Exactly solvable pieces for the spin-1 Heisenberg model on the square-hexagon-dodecagon lattice with centred hexagons, J = (−2/3, 1/4, 1, 1)

Spins 1 sit on the infinite square-hexagon-dodecagon lattice with centred hexagons. Its 2D cell has 14 sites (A1, A2, B1 to B12), and B8(0,1) is B8 shifted by (0,1) cells. Each cell's 30 bonds form four symmetry classes:
class 1, J₁ = −2/3: B1–B6, B2–B5, B3–B11, B4–B10, B7–B12, B8–B9 (making dimers)
class 2, J₂ = 1/4: B1–B8(0,1), B2–B3, B4–B7(−1,0), B5–B11, B6–B9(0,1), B10–B12(−1,0) (making dimers)
class 3, J₃ = 1: B1–B2, B3–B4, B5–B12, B6–B7, B8–B10, B9–B11 (making dimers)
class 4, J₄ = 1: A1–B1, A1–B2, A1–B5, A1–B6, A1–B7, A1–B12, A2–B3, A2–B4, A2–B8, A2–B9, A2–B10, A2–B11 (spokes, making six-arm stars)
H = Σ J Sᵢ·Sⱼ counts each bond once, with ħ = 1. Bound the ground-state energy per site, e.

Decimal bounds are rounded outwards (lower ones down, upper ones up). Gaps and percentages come from the printed numbers.

Let cₖ be the mean of ⟨S·S⟩ over class k. The classes have 3/7, 3/7, 3/7 and 6/7 bonds per site, so e = −(2/7)c₁ + (3/28)c₂ + (3/7)c₃ + (6/7)c₄. An operator inequality on a small piece, averaged over its symmetry copies, constrains c₁, c₂, c₃ and c₄ in any state. Minimizing e under such constraints gives a lower bound. A piece's sites are numbered as listed, and a sum of spins shares its letter with its quantum number.

Single bonds allow −2 ≤ c₁, c₂, c₃, c₄ ≤ 1, so e ≥ −43/14, with the optimum c = (1, −2, −2, −2).

Stars.
(a) On the two-arm star {B1, A1, B2}, K = S₂+S₃ and T = S₁+K give S₁·K = (1/2)T(T+1) − (1/2)K(K+1) − 1, with minimum −3 at (K, T) = (2, 1) (next −2 at (1, 0), then −1 at (1, 1) and (2, 2)). Its bonds 1–3 (class 3) and 1–2 (class 4) give c₃ + c₄ ≥ −3, which the last optimum's −4 violates.
(b) On the three-arm star {B1, A1, B2, B8(0,1)}, K = S₂+S₃+S₄ and T = S₁+K give S₁·K = (1/2)T(T+1) − (1/2)K(K+1) − 1, with minimum −4 at (K, T) = (3, 2) (next −3 at (2, 1), then −2 at (1, 0)). Its bonds 1–4 (class 2), 1–3 (class 3) and 1–2 (class 4) give c₂ + c₃ + c₄ ≥ −4, which the last optimum's −6 violates.
(c) On the six-arm star {A1, B1, B2, B5, B6, B7, B12}, K = S₂+…+S₇ and T = S₁+K give S₁·K = (1/2)T(T+1) − (1/2)K(K+1) − 1, with minimum −7 at (K, T) = (6, 5) (next −6 at (5, 4), then −5 at (4, 3)). Its six bonds of class 4 give 6c₄ ≥ −7, which the last optimum's −12 violates.
By c₁ ≤ 1, (a), (b) and (c), e = (2/7)(−c₁) + (9/28)(c₃ + c₄) + (3/28)(c₂ + c₃ + c₄) + (1/14)(6c₄) ≥ −2/7 − 27/28 − 3/7 − 1/2 = −61/28, now at c = (1, −1, −11/6, −7/6).

Simplices.
(d) On the triangle {A1, B1, B2}, T = S₁+S₂+S₃ gives S₁·S₂ + S₁·S₃ + S₂·S₃ = (1/2)T(T+1) − 3, with minimum −3 at T = 0 (next −2 at 1, then 0 at 2). Its bonds 2–3 (class 3) and 1–2, 1–3 (class 4) give c₃ + 2c₄ ≥ −3, which the last optimum's −25/6 violates.
By c₁ ≤ 1, c₂ ≥ −2 and (d), e = (2/7)(−c₁) + (3/28)c₂ + (3/7)(c₃ + 2c₄) ≥ −2/7 − 3/14 − 9/7 = −25/14, now at c = (1, −2, −1, −1).

Complete multipartite pieces gain nothing, as c = (1, −2, −1, −1) still satisfies both inequalities kept for these pieces: c₁ + c₃ + 2c₄ ≥ −6, from equal weights on the square {A1, B1, B2, B6} (opposite corners first); and 2c₁ + 2c₂ ≥ −6, from equal weights on the square {B1, B9(0,1), B6, B8(0,1)} (opposite corners first).

Pieces with weighted inner bonds.
(e) On the tailed triangle {B1, B8(0,1), A1, B2}, K = S₃+S₄, L = S₂+K and T = S₁+L give 2S₁·L + S₃·S₄ = T(T+1) − L(L+1) + (1/2)K(K+1) − 4, with minimum −7 at (K, L, T) = (1, 2, 1) and (2, 3, 2) (next −6 at (0, 1, 0)). Its bonds 1–2 (class 2), 1–4 (class 3) and 1–3, 3–4 (class 4), counted with their weights, give 2c₂ + 2c₃ + 3c₄ ≥ −7, which the last optimum's −9 violates.
(f) On the three-triangle windmill {A1, B1, B2, B5, B12, B6, B7}, K = S₂+S₃, L = S₄+S₅, M = S₆+S₇, N = K+L+M and T = S₁+N give S₁·N + S₆·S₇ + S₄·S₅ + S₂·S₃ = (1/2)T(T+1) − (1/2)N(N+1) + (1/2)M(M+1) + (1/2)L(L+1) + (1/2)K(K+1) − 7, with minimum −7 at (K, L, M, N, T) = (0, 0, 1, 1, 0), (0, 1, 1, 2, 1) and (1, 1, 1, 3, 2) (next −6), up to swapping like groups of sites. Its bonds 2–3, 4–5, 6–7 (class 3) and 1–2, 1–3, 1–4, 1–5, 1–6, 1–7 (class 4) give 3c₃ + 6c₄ ≥ −7, which the last optimum's −9 violates.
(g) On the three-triangle windmill {A1, B1, B2, B5, B12, B6, B7}, K = S₂+S₃, L = S₄+S₅, M = S₆+S₇, N = K+L+M and T = S₁+N give 2S₁·N + S₆·S₇ + S₄·S₅ + S₂·S₃ = T(T+1) − N(N+1) + (1/2)M(M+1) + (1/2)L(L+1) + (1/2)K(K+1) − 8, with minimum −11 at (K, L, M, N, T) = (1, 1, 1, 3, 2), (1, 1, 2, 4, 3), (1, 2, 2, 5, 4) and (2, 2, 2, 6, 5) (next −10), up to swapping like groups of sites. Its bonds 2–3, 4–5, 6–7 (class 3) and 1–2, 1–3, 1–4, 1–5, 1–6, 1–7 (class 4), counted with their weights, give 3c₃ + 12c₄ ≥ −11, which the last optimum's −15 violates.
By c₁ ≤ 1, (e), (f) and (g), e = (2/7)(−c₁) + (3/56)(2c₂ + 2c₃ + 3c₄) + (11/112)(3c₃ + 6c₄) + (1/112)(3c₃ + 12c₄) ≥ −2/7 − 3/8 − 11/16 − 11/112 = −81/56, now at c = (1, −3/2, −1, −2/3).

Trial states give upper bounds.
Point the spins in a plane, with A1 at 0°, A2 at 60°, B1 at 210°, B2 at 120°, B3 at 300°, B4 at 180°, B5 at 120°, B6 at 150°, B7 at 240°, B8 at 270°, B9 at 210°, B10 at 180°, B11 at 300°, B12 at 240°, and turn them by 240° and 120° per cell along the two axes. Then c₁ = (2/3)cos 0° + (1/3)cos 60°, c₂ = cos 180°, c₃ = (2/3)cos 90° + (1/3)cos 120° and c₄ = (2/3)cos 120° + (1/3)cos 150°, so e ≤ −0.9498.
Put A2, B2, B5, B7, B8, B9 and B12 down and A1, B1, B3, B4, B6, B10 and B11 up in every cell. Then 0 of 6, 6 of 6, 4 of 6 and 8 of 12 bonds are antiparallel, so c = (1, −1, −1/3, −1/3) and e ≤ −23/28 < −0.8214.
On each antiparallel bond of class 3 or 4, with i up and j down, now apply exp(−2iθ SˣᵢSʸⱼ), and write s = sin θ, u = cos θ. These gates commute, and a partner of spin S shortens a site's mean spin by u^(2S). Summing 2S over a site's partners gives m = 8 (A1, A2), 2 (B1, B3, B4, B5, B6, B8, B9, B12) and 4 (B2, B7, B10, B11). With g = uᵐ⁻¹, a gated bond's ⟨S·S⟩ is multiplied by gᵢgⱼ + s(gᵢ + gⱼ), and any other's by u^(2S) for each partner that its ends don't share:
  c₁ = (2/3)u² + (1/3)u⁴
  c₂ = −(1/3)u⁴ − (2/3)u⁶
  c₃ = 1/3 − (2/3)u⁴ − (2/3)su − (2/3)su³
  c₄ = (1/3)u⁶ − (1/3)u⁸ − (1/3)u¹⁰ − (1/3)su − (1/3)su³ − (2/3)su⁷
At s = 0.24, c ≈ (0.9243, −0.8540, −0.5604, −0.5126) and e ≤ −1.0351.
Or isolate the triangles {A1, B1, B2} and {A2, B3, B4} and the bonds {B5, B12}, {B6, B7}, {B8, B10} and {B9, B11}, repeated in every cell. Rotation-averaged ground states make all other bonds vanish. On {A1, B1, B2}, the levels are those of (d). So e ≤ (−2 × 3 − 4 × 2)/14 = −1.

Each row keeps the pieces above it, except in the last column. Gaps run from the exact fractions above to the −1.0351 of the gated state, relative to its magnitude.
pieces added | inequalities kept for these pieces (the strongest for each left side) | e ≥ | gap | e ≥ from these and single bonds
single bonds | 8 | −3.0715 | 197% | −3.0715
stars | 12 | −2.1786 | 110% | −2.1786
simplices | 2 | −1.7858 | 73% | −1.7858
complete multipartite pieces | 2 | −1.7858 | 73% | −3.0715
pieces with weighted inner bonds | 59 | −1.4465 | 40% | −1.4465
Of the inequalities kept in all rows together, 66 aren't printed above, as no bound in the table needs them.

So −1.4465 ≤ e ≤ −1.0351. The gated state leaves slack 0.0757 in c₁ ≤ 1, 2.6334 in (e), 2.2432 in (f) and 3.1676 in (g). Multiplied by 2/7, 3/56, 11/112 and 1/112, that is 5%, 34%, 54% and 7% of the gap of 0.4114. With e ≤ −1.0351, single bonds and the lettered inequalities force c₁ ≥ −0.440; −1.167 ≤ c₄ ≤ 0.376.

Varying J₂ alone needs no new inequality. The bound is then a broken line:
J₂ | optimal c | e ≥
0 to 4/5 | (1, −3/2, −1, −2/3) | −9/7 − (9/14)J₂
4/5 to 2 | (1, −2, −1/5, −13/15) | −39/35 − (6/7)J₂